A one-dimensional cluster A₃BC with contact forces

The real line holds three bosons A of mass 2, one particle B of mass 1 and one particle C of mass 2. H = Σpᵢ²/2mᵢ + Σgᵢⱼδ(xᵢ − xⱼ) over ten pairs (ħ = 1), where g(AA) = 0, g(AB) = −1, g(AC) = −1 and g(BC) = −2. Is A₃BC stable, and where is the bottom E of its spectrum?

Decimal bounds, including those on the margin of stability, are rounded outwards (lower ones down, upper ones up). Percentages come from the printed bounds.

A pair of reduced mass μ has the cusp exp(−κ|x|), with κ = −μg: κ(AA) = 0 × 1 = 0, κ(AB) = 1 × 2/3 = 2/3, κ(AC) = 1 × 1 = 1 and κ(BC) = 2 × 2/3 = 4/3. So AB is bound at −½ × 2/3 × 1 = −1/3, AC is bound at −½ × 1 × 1 = −1/2 and BC is bound at −½ × 4/3 × 2 = −4/3.

Hall–Post: the internal kinetic energy is the sum of the pairs' relative ones with weights (mᵢ + mⱼ)/9, and each weight divides that pair's energy. That gives E ≥ −3 × (1/3)/(1/3) − 3 × (1/2)/(4/9) − (4/3)/(1/3) = −83/8 = −10.3750.

Barta: E is at least the least Hψ/ψ of any positive ψ. The product ψ of the ten cusps cancels every δ, and decays in each gap at the rate a = Σκ of the pairs spanning it. With vᵢ = −∂ᵢ ln ψ/mᵢ, the ten orderings up to reflection have
ordering | a | v | Hψ/ψ = −Σ½mv² | probability
AAABC | 5/3, 10/3, 5, 13/3 | −5/6, −5/6, −5/6, 2/3, 13/6 | −7 | 0.0548
AAACB | 5/3, 10/3, 5, 10/3 | −5/6, −5/6, −5/6, 5/6, 10/3 | −25/3 | 0.0712
AABAC | 5/3, 10/3, 4, 13/3 | −5/6, −5/6, −2/3, −1/6, 13/6 | −19/3 | 0.0685
AABCA | 5/3, 10/3, 4, 5/3 | −5/6, −5/6, −2/3, 7/6, 5/6 | −11/3 | 0.1780
AACAB | 5/3, 10/3, 11/3, 10/3 | −5/6, −5/6, −1/6, 1/6, 10/3 | −7 | 0.0971
AACBA | 5/3, 10/3, 11/3, 5/3 | −5/6, −5/6, −1/6, 2, 5/6 | −37/9 | 0.1942
ABAAC | 5/3, 11/3, 4, 13/3 | −5/6, −2, −1/6, −1/6, 13/6 | −67/9 | 0.0623
ABACA | 5/3, 11/3, 4, 5/3 | −5/6, −2, −1/6, 7/6, 5/6 | −43/9 | 0.1619
ACAAB | 5/3, 4, 11/3, 10/3 | −5/6, −7/6, 1/6, 1/6, 10/3 | −23/3 | 0.0809
BAAAC | 10/3, 11/3, 4, 13/3 | −10/3, −1/6, −1/6, −1/6, 13/6 | −31/3 | 0.0311
The least value, in BAAAC, proves E ≥ −31/3 ≥ −10.3334. The probabilities go as 1/Πa, and averaging with their unrounded values gives E ≤ −8615/1506 ≤ −5.7204.

The v need not be a gradient. Squaring ∂ᵢ + mᵢvᵢ proves E ≥ −max Σ½mv² whenever the separation speeds of two neighbours, before and after their exchange, add up to at least −2g: 0 for AA, 2 for AB, 2 for AC and 4 for BC. The optimum rounds to this, with v reversed and negated in mirror images.
ordering | v | Σ½mv²
AAABC | −0.75, −0.75, −0.75, 0.36, 2.09 | 6.1204
AAACB | −0.7, −0.7, −0.7, 0.64, 2.91 | 6.11365
AABAC | −0.96, −0.96, −0.64, 0.25, 1.99 | 6.0706
AABCA | −1.11, −1.11, −0.76, 1.16, 1.42 | 6.115
AACAB | −0.9, −0.9, −0.15, 0.51, 2.91 | 6.13665
AACBA | −1.07, −1.07, −0.24, 1.84, 1.44 | 6.1138
ABAAC | −1.19, −1.61, 0.07, 0.07, 1.84 | 6.10755
ABACA | −1.34, −1.77, −0.12, 1.05, 1.28 | 6.11735
ACAAB | −1.11, −0.92, 0.33, 0.33, 2.76 | 6.1051
BAAAC | −2.55, −0.13, −0.13, −0.13, 1.68 | 6.12435
In AACBA, for instance, AA has 2 × 0 = 0, AC has 0.83 + 1.17 = 2 with ACABA, CB has 2.08 + 1.92 = 4 with AABCA and BA has −0.4 + 2.4 = 2 with AACAB. Hence E ≥ −6.13665.

For an upper bound, let the rate in a gap depend freely on the two groups that it separates: a = 2.2 for A–A₂BC, 3 for B–A₃C, 4.1 for C–A₃B, 3.8 for A₂–ABC, 4 for AB–A₂C, 4.3 for AC–A₂B and 4.7 for BC–A₃.
ordering | probability, rounded to sum to 1 | v | Σ½mv² | contacts Σga
AAABC | 0.0692 | −1.1, −0.8, −0.45, 0.6, 2.05 | 6.435 | −4.7 − 8.2 = −12.9
AAACB | 0.0946 | −1.1, −0.8, −0.45, 0.85, 3 | 7.275 | −4.7 − 6 = −10.7
AABAC | 0.0757 | −1.1, −0.8, −0.5, 0.1, 2.05 | 6.188 | −3.8 − 4.3 − 4.1 = −12.2
AABCA | 0.1410 | −1.1, −0.8, −0.5, 1.05, 1.1 | 4.288 | −3.8 − 8.6 − 2.2 = −14.6
AACAB | 0.1112 | −1.1, −0.8, −0.1, 0.5, 3 | 6.610 | −3.8 − 4 − 3 = −10.8
AACBA | 0.1516 | −1.1, −0.8, −0.1, 1.8, 1.1 | 4.690 | −3.8 − 8 − 2.2 = −14
ABAAC | 0.0719 | −1.1, −1.8, −0.15, 0.1, 2.05 | 7.065 | −2.2 − 4 − 4.1 = −10.3
ABACA | 0.1339 | −1.1, −1.8, −0.15, 1.05, 1.1 | 5.165 | −2.2 − 4 − 4.3 − 2.2 = −12.7
ACAAB | 0.0982 | −1.1, −1.05, 0.15, 0.5, 3 | 7.085 | −2.2 − 4.3 − 3 = −9.5
BAAAC | 0.0527 | −3, −0.5, −0.15, 0.1, 2.05 | 8.985 | −3 − 4.1 = −7.1
The unrounded entries give E ≤ −5.9372, and sums of 3, 8 and 24 such functions, with identical particles told apart and then symmetrized, give −5.9640, −5.9870 and −5.9968 (2.6 s).

Against E ≤ −5.9968, relative gaps are 73% for Hall–Post, 72% for Barta and 1.9% for the unrounded v, whose bound is −6.1135 (20 ms). Uncertified, the optimum's multipliers (and the trial state) give probability 0.123 (0.142) to AACBA, 0.112 (0.131) to AABCA and 0.112 (0.128) to ABACA, the trial state's three likeliest orderings, while ⟨δ⟩ is 0.94 (1.00) for AA, 1.33 (1.28) for AB, 1.53 (1.51) for AC and 1.82 (1.79) for BC.

The same bound on the fragments gives thresholds of at least −4.3890 for A + A₂BC, at least −2.7815 for A₂ + ABC, at least −1.6875 for B + A₃C, at least −1.4052 for AB + A₂C, −4/3 for BC + A₃, at least −1.2640 for AC + A₂B and at least −1.2510 for C + A₃B. So A₃BC is stable, by at least 1.6078, or about 27% of |E|.